A Delsarte–Yudin test of the harmonic frame {0, 1, 4, 5} modulo 8 as a ground state of −r on ℂP³

N = 8 pure states of a system with 4 levels act as classical particles. Unit vectors x and y have the distance r = √(1 − |⟨x,y⟩|²). The energy E sums −r over all 28 pairs, and E₀ is its minimum. The candidate is the states with amplitudes ω^(ja)/√4, where ω = exp(2πi/8), a runs over 0, 1, 4, 5, and j = 0, …, 7.

Bounds are rounded outwards (lower ones down, upper ones up). Unlike other decimals, differences from a bound (also as percentages) use its printed value.

Among the a, the differences 1, 2, …, 4 modulo 8 occur 2, 0, 2, 4 times. So |Σ ω^(ja)|² = 0, 8, 0, 0 for j = 1, …, 4, and dividing by 16 gives the squared overlaps.

With t = |⟨x,y⟩|², a pair has f(t) = −(1 − t)^(1/2). The zonal polynomials of ℂP³ are P₁ = (4t − 1)/3, P₂ = (15t² − 10t + 1)/6, P₃ = (56t³ − 63t² + 18t − 1)/10, … Decimals are calculated from unrounded values, and then rounded.
t | partners n | f | P₁ | P₂ | P₃
0 | 5 | −1 | −1/3 | 1/6 | −1/10
1/2 | 2 | −0.707107 | 1/3 | −1/24 | −3/40
So E/N = ½ Σ n f = −3.20711. The candidate's structure factors S_k = 1 + Σ n P_k are S₁ = 0, S₂ = 7/4, S₃ = 7/20, so it's a 1-design. Any configuration's S_k are sums of squares, and for h = Σ c_k P_k,
2E/N = 8c₀ − h(1) + Σ n (f − h) + Σ_(k≥1) c_k S_k.
A bound needs h ≤ f and c₁, c₂, … ≥ 0.

Interpolating f at its own 0, 1/2, 1/2 gives Newton coefficients −1, 0.585786, 0.242641, and h = −0.859619 + 0.46967 P₁ + 0.0970563 P₂. It proves E₀/N ≥ −3.2921, and misses the candidate by (c₂S₂)/2 ≈ 0.085.

With S₁ = 0 the 7 partners have the mean t = 1/7, so Jensen's inequality suggests a tangent there. At t = 1/7, f = −0.92582 and f′ = 0.540062, so the tangent is h = −0.867956 + 0.405046 P₁. The slack f − h = (t − 1/7)² f⁽²⁾(ξ)/2 is nonnegative, like every derivative of f. Hence E₀/N ≥ (8c₀ − h(1))/2 ≈ (8 × (−0.867956) − (−0.46291))/2, and
−3.2404 ≤ E₀/N ≤ −3.2071.

These bounds differ by 0.0333, which is 16% of the 0.207 saved over random positions. Of the slack, 22.3% comes from t = 0 and 77.7% from t = 1/2. The candidate is not a ground state: numerical descent reaches a verified E/N ≤ −3.2403, which is below the candidate's E/N by 0.0332, or over 99% of the gap. So −3.2404 ≤ E₀/N ≤ −3.2403.